Weighted clusters for the SU(5) Heisenberg model on the square lattice

SU(5) spins, each with five colours, sit on the infinite square lattice. Its 2D cell has one site (A), and A(1,0) is A shifted by (1,0) cells. Each cell's two bonds are equivalent, with J = 1: A–A(1,0), A–A(0,1).
H = Σ J Pᵢⱼ counts each bond once. Pᵢⱼ swaps two sites' colours. Bound the ground-state energy per site, e.

Bounds are rounded outwards (lower ones down, upper ones up), and a tiny safety margin can shift even round values. Unless stated otherwise, gaps and percentages come from the printed numbers.

Let p be the mean of ⟨P⟩ over the bonds. Then e = 2p. The contents of Young diagrams with at most five rows show p ≥ −1 on a bond. Multiplying by 2 gives e ≥ −2.0000.

Any state bounds e from above. These repeat a unit along the given cell vectors, perhaps with commuting or disjoint gates on top, so that interval arithmetic can evaluate them on the infinite lattice.
optimized unit | repeated by | e ≤
two unentangled spins | (1,1) (1,−1) | 10⁻⁶
one 6-site cluster | (2,−2) (1,2) | −0.8125
one 6-site cluster joined by three 2-site gates | (2,−2) (1,2) | −0.8492

For Anderson's cluster bound, spread one cell's total coupling, 2 for p, over the matching terms in a cluster, to make an operator W. Averaged over its symmetry copies, ⟨W⟩ = e in the ground state, so e ≥ λ for its lowest eigenvalue λ. The weights can be tuned, and other terms added with weights that cancel over equivalent places, since neither changes that average. These are four of 17 clusters tried with tuned weights, each the best trade-off of bound and simplicity in its size range, except III, picked as a weaker contrast:
I, A with two of its four neighbours: A, A(0,1), A(0,−1)
II, A with its four neighbours and two further sites: A, A(−1,0), A(1,0), A(0,1), A(0,−1), A(−1,1), A(−1,−1)
III, a square with two of its eight neighbours and one further site: A, A(1,0), A(1,1), A(0,1), A(−1,1), A(0,2), A(−1,2)
IV, A with its four neighbours and four further sites: A, A(1,0), A(−1,0), A(0,1), A(0,−1), A(1,1), A(1,−1), A(−1,1), A(−1,−1)

The table has certified lower bounds on e, with the number of free weights in brackets. The gap is from a row's best bound to the best trial state's energy, relative to 1.2492, that state's depth below the infinite-temperature energy 0.4.
cluster | sites | bonds | equal weights | tuned weights | added pair terms | added three-site terms | gap | seconds
I | 3 | 2 | −2.0001 | none free | none free | not run | 92% | <0.1
II | 7 | 8 | −1.5582 | −1.5287 (4) | −1.5089 (9) | −1.4919 (23) | 51% | 0.8
III | 7 | 8 | −1.6997 | −1.6344 (1) | −1.5499 (3) | −1.5499 (7) | 56% | 0.6
IV | 9 | 12 | −1.5233 | −1.4228 (1) | −1.3821 (3) | not run | 43% | 1
On IV, tuned weights close 15% of the gap from −1.5233 and added pair terms 6.0%.

Number the sites of IV from 1 to 9. Each row's terms share its weight evenly.
for | terms | equal weight | mean in a ground state of that W | tuned weight
p | 1–2, 1–3, 1–4, 1–5 | 2/3 | −0.596 | 1.26
p | 2–6, 2–7, 3–8, 3–9, 4–6, 4–8, 5–7, 5–9 | 4/3 | −0.845 | 0.74
Equal weights let p be −0.845 on 2–6 but −0.596 on the equivalent 1–2. Tuning gives these two terms the weights 0.093 and 0.32, and both means become −0.711 in a mixture of the tuned W's lowest states. For the Young diagrams [2,2,2,2,1], [3,2,2,1,1], [3,3,1,1,1], [4,2,1,1,1], [3,2,2,2], W's lowest levels are −1.4228, −1.4227, −1.3850, −1.3297, −1.2522, and no other sector goes below the least of them. With these rounded weights, interval Cholesky factorization proves W ≥ −1.4228, so e ≥ −1.4228.

That optimum still tells apart operators that the lattice makes equivalent. Added terms equalize the sets (a) and (b) in turn.
set | added terms | mean just before its turn | weight
(a) | P on 1–6, 1–7, 1–8, 1–9 | −0.188 | 0.28
(a) | P on 2–4, 2–5, 3–4, 3–5 | −0.427 | −0.28
(b) | P on 2–3, 4–5 | −0.189 | −0.06
(b) | P on 6–7, 6–8, 7–9, 8–9 | −0.079 | 0.06
The two earlier weights are now 1.52, 0.48. With this rounding, W ≥ −1.3826, so e ≥ −1.3826, a gain of 0.0402. With unrounded weights, the two steps bring 92% and 8% of the gain. The table's −1.3821 comes from a separate certificate, with the weights tuned to seven decimals.

The best lower bound is the table's entry for IV with added pair terms, whose certificate isn't printed. So −1.3821 ≤ e ≤ −0.8492, which is 0.8492 to 1.3821 below the unentangled state's 0.